Heat-bath dynamics of sequences of 4 letters with forbidden neighbours

Each site of an infinite chain holds one of a, b, c, d. There may be no string bb, bd, cc, cd, db, dc or dd. All allowed configurations have equal weight. At rate 1 each site is redrawn given all the others. Bound the generator's gap Δ in equilibrium.

All bounds are rounded outwards (lower ones down, upper ones up). The percentage width comes from the printed bounds, as does the percentage after “at least”, which is rounded down.

Minus the generator is H = Σhᵢ, with projectors hᵢ = 1 − (conditional average over site i). In each context, with a dot for that site, the odds of a:b:c:d are
1:1:1:1 in a·a
1:0:1:0 in a·b b·a b·b
1:1:0:0 in a·c c·a c·c
Elsewhere its value is forced.
The moves connect all fillings of 2 or more sites, so only constants are invariant.

Path coupling gives Δ ≥ κ if a one-site difference between two copies always heals faster, by κ, than it spreads. The same update rule extends to forbidden configurations, so the copies may pass through those. The difference heals at rate 1, and spreads at the total variation by which it shifts a neighbour's law. When the site beyond is a, b, c, d, that is:
difference | either side | worst total
a/b | 1/2, 0, 1/2, 0 | 1
a/c | 1/2, 1/2, 0, 0 | 1
a/d | 3/4, 1/2, 1/2, 0 | 3/2
b/c | 1/2, 1/2, 1/2, 0 | 1
b/d | 1/2, 1/2, 0, 0 | 1
c/d | 1/2, 0, 1/2, 0 | 1
So κ = 1 − 3/2 = −1/2, which fails.

H² is H plus anticommutators, and only nearby ones can be negative. They obey {hᵢ,hⱼ} ≥ −c(hᵢ + hⱼ), with c the largest canonical correlation below 1 between the two sites, given the rest. The leading cases, one for each nonzero value:
context | joint weights | c²
a··a | [[1,1,1,1], [1,0,1,0], [1,1,0,0], [1,0,0,0]] | (16x − 1)(4x − 1)² = 0, x = 1/4
So c ≤ 1/2: H² ≥ (1 − 2c)H just fails.

The transfer matrix on a, b, c, d is [[1,1,1,1], [1,0,1,0], [1,1,0,0], [1,0,0,0]]. From (x + 1)²(x² − 3x + 1) = 0 its top eigenvalue is (3 + √5)/2, with eigenvector (1, 0.6180, 0.6180, 0.3820). Unrounded, these give P(aa) = 0.200, P(ab) = 0.124, P(ac) = 0.124, P(ad) = 0.076, P(ba) = 0.124, P(bc) = 0.076, P(ca) = 0.124, P(cb) = 0.076, P(da) = 0.076.

Upper bounds. A test function Σₓe^(ikx)uₓ gives Δ ≤ f/S, its Dirichlet form over its variance, per site. Below, [w] is 1 where the string w occurs and 0 elsewhere. For u = [a] − [d] at k = π, f sums probability × rate × |change|² over one direction of each move that contributes: (d→a) 0.0764 × 1/4 × 4; (d→b) 0.0764 × 1/4 × 1; (d→c) 0.0764 × 1/4 × 1; a(b→a)a 0.0764 × 1/4 × 1; a(b→a)c 0.0472 × 1/2 × 1; a(c→a)a 0.0764 × 1/4 × 1; a(c→a)b 0.0472 × 1/2 × 1; b(c→a) 0.0764 × 1/2 × 1; c(b→a) 0.0764 × 1/2 × 1. S is the Fourier sum of the covariances at all distances, and both come from unrounded values. The best few distinct bounds from each length of string, with k the best multiple of π/2 or π/3 for each u:
u | mean | covariance at distance 0, 1, … | k | S | f | Δ ≤
[a] | 0.524 | 0.249, −0.0742, 0.0314 | π | 0.498 | 0.181 | 0.364
[b] | 0.200 | 0.160, −0.0400, 0.0184 | π | 0.298 | 0.119 | 0.400
[a] − [b] | 0.324 | 0.619, −0.152, 0.0704 | π | 1.145 | 0.4618 | 0.404
[a] − [d] | 0.447 | 0.400, −0.153, 0.0584 | π | 0.8944 | 0.2764 | 0.310
[ad] | 0.0764 | 0.0706, −0.00584, 0.00531 | π | 0.09814 | 0.05729 | 0.584
[bc] | 0.0764 | 0.0706, −0.00584, 0.00531 | π | 0.0981 | 0.0764 | 0.779
Optimizing u on 2, 3, 4, 5 sites (5, 16, 39, 105 parameters, 0.09 s) gives Δ ≤ 0.310, 0.292894, 0.292894, 0.292894 at k = π.

Lower bounds. Let εₘ be the least nonzero level of m consecutive terms with the worst fixed boundary. Terms more than 1 apart commute, so their products are ≥ 0, and ‖h‖ ≤ 1. Squaring the block and adding its translates, as Knabe did, then gives Δ ≥ (mεₘ − 1)/(m − 1). Gosset and Mozgunov's weights j(m + 1 − j) on the terms give (28/27)(ε₆ − 3/28) at m = 6. A semidefinite program also finds a γ for which H² − γH splits into positive m-term pieces and positive distant products, so Δ ≥ γ.
m | largest matrix | εₘ ≥ | that boundary | Knabe | Gosset–Mozgunov | unknowns in the program | γ | seconds
2 | 9 | 1/2 | a…a | none | none | 12 | none | 0.03
3 | 25 | 0.4149 | a…a | 0.122 | 0.159 | 130 | 0.261 | 0.1
4 | 64 | 0.3765 | a…a | 0.168 | 0.210 | 1020 | 0.292893 | 0.7
5 | 169 | 0.3535 | a…a | 0.191 | 0.230 | – | not run | 0.08
6 | 441 | 0.3390 | a…a | 0.2068 | 0.240 | – | not run | 0.5

So 0.292893 ≤ Δ ≤ 0.292894, a width of under 0.001% of the upper bound. The level ε₆ exceeds Δ by at least 15%.